How low can the lattice energy of rigid-ion SrLa₂O₄ be, over all crystal structures?

Ions are modelled as classical hard spheres with central point charges: Sr²⁺ of radius 1.2 Å, La³⁺ of radius 1.15 Å and O²⁻ of radius 1.4 Å. Two ions that don't overlap have the energy Z_i Z_j/r, with r in Å, so the unit is e²/(4πε₀ Å), about 14.4 eV. The radii only define a model, which needn't reproduce a real compound. Bound E₀, the infimum of the Ewald energy per formula unit over all periodic arrangements with the composition SrLa₂O₄, at any density and with any cell.

Bounds are rounded outwards (lower ones down, upper ones up), and the separate crystals' energies up. Gaps come from the printed bounds, as does the final percentage saved, which is rounded up.

Onsager spreads each charge over its ion's surface. By Newton's theorem no pair energy changes, and the total with the self-energies Z²/(2R) is a nonnegative field energy. So E₀ ≥ −(4/1.2 + 18/1.15 + 16/1.4)/2 ≈ −(3.3333 + 15.6522 + 11.4286)/2 ≥ −15.21. Shells of like sign may overlap, since that only lowers their repulsion. So the cations' shells can grow by δ if the anions' shrink by δ. The best δ solves 4/(1.2 + δ)² + 18/(1.15 + δ)² = 16/(1.4 − δ)², and δ = 0.22 gives E₀ ≥ −(4/1.42 + 18/1.37 + 16/1.18)/2 ≈ −(2.8169 + 13.1387 + 13.5593)/2 ≥ −14.76.

The contact distances are Sr–Sr 2.4, Sr–La 2.35, Sr–O 2.6, La–La 2.3, La–O 2.55, O–O 2.8, and the radius ratios are 0.86 and 0.82. Each structure type (or its antitype) below has its free parameters tuned within a range and is shrunk until ions touch. Only the nearest shells are listed.
type | O around Sr | O around La | touching, to 0.5% | volume (Å³) | E, at most
spinel | 4 at 2.62, 12 at 4.54 | 6 at 2.55, 2 at 4.40 | La–O | 158 | −12.353
K₂NiF₄ (c/a = 2.8) | 4 at 2.60, 2 at 2.75 | 1 at 2.55, 4 at 3.27 | Sr–O, La–O | 197 | −10.745
The first is Fd-3m (origin choice 1) with a = 10.81, Sr at (0, 0, 0), La at (5/8, 5/8, 5/8), O at (0.39, 0.39, 0.39). Separate crystals, SrO (CsCl type, −2.7118) + La₂O₃ (corundum type, −9.8144), give −12.526, which is lower.
The spinel type lies 2.407 above the better smearing bound. No shells overlap in it, so all of that is field energy.

More generally, replace each pair energy by a smooth h_ij(r) that is no larger beyond contact. If the matrix of Fourier transforms ĥ_ij(k) is positive semidefinite, the sum of h over all pairs and self-pairs is a sum of squares over k, so E₀ ≥ −[h_SrSr(0) + 2h_LaLa(0) + 4h_OO(0)]/2. A semidefinite program takes h_ij as a Gaussian-smoothed pair energy plus a polynomial in r² times a Gaussian, and interval arithmetic verifies it. Its dual is the relaxed optimum, a set of neighbour shells (uncertified, and counted only above 0.02 neighbours) that no crystal need have. Gaps are relative to the best lattice energy found.
method | O touching Sr | O touching La | h_SrSr(0), h_LaLa(0), h_OO(0) | lower bound | gap | seconds (per Gaussian width)
ionic radii | – | – | 3.333, 7.826, 2.857 | −15.21 | 21% | –
shifted radii | – | – | 2.817, 6.569, 3.390 | −14.76 | 18% | –
degree 3 | 6.82 | 10.9 | 2.6116, 6.1064, 3.0122 | −13.437 | 7.3% | 1.2
degree 7 | 6.18 | 9.59 | 2.539, 5.921, 3.002 | −13.195 | 5.3% | 1.3
degree 15 | 6.14 | 9.49 | 2.533, 5.904, 3.001 | −13.173 | 5.2% | 2.7
degree 23 | 6.14 | 9.49 | 2.5326, 5.9037, 3.0007 | −13.172 | 5.2% | 6.8
So −13.172 ≤ E₀ ≤ −12.526.

nearest shells | relaxed optimum | spinel type
Sr around Sr | 0.27 at 5.14, 3.39 at 6.38 | 4 at 4.68, 12 at 7.64
La around Sr | 7.06 at 3.59, 6.2 at 5.08 | 12 at 4.48, 16 at 7.02
O around Sr | 6.14 at 2.60, 17.4 at 4.95 | 4 at 2.62, 12 at 4.54
La around La | 8.71 at 3.53, 8.08 at 5.03 | 6 at 3.82, 12 at 6.62
O around La | 9.49 at 2.55, 27 at 4.89 | 6 at 2.55, 2 at 4.40
O around O | 9.63 at 3.10, 16.9 at 4.69 | 3 at 3.36, 6 at 3.83
Without the hard cores between like charges, the gap grows by less than a hundredth of itself.

So forming SrLa₂O₄ from the separate crystals above can save at most 5.2% of their lattice energy.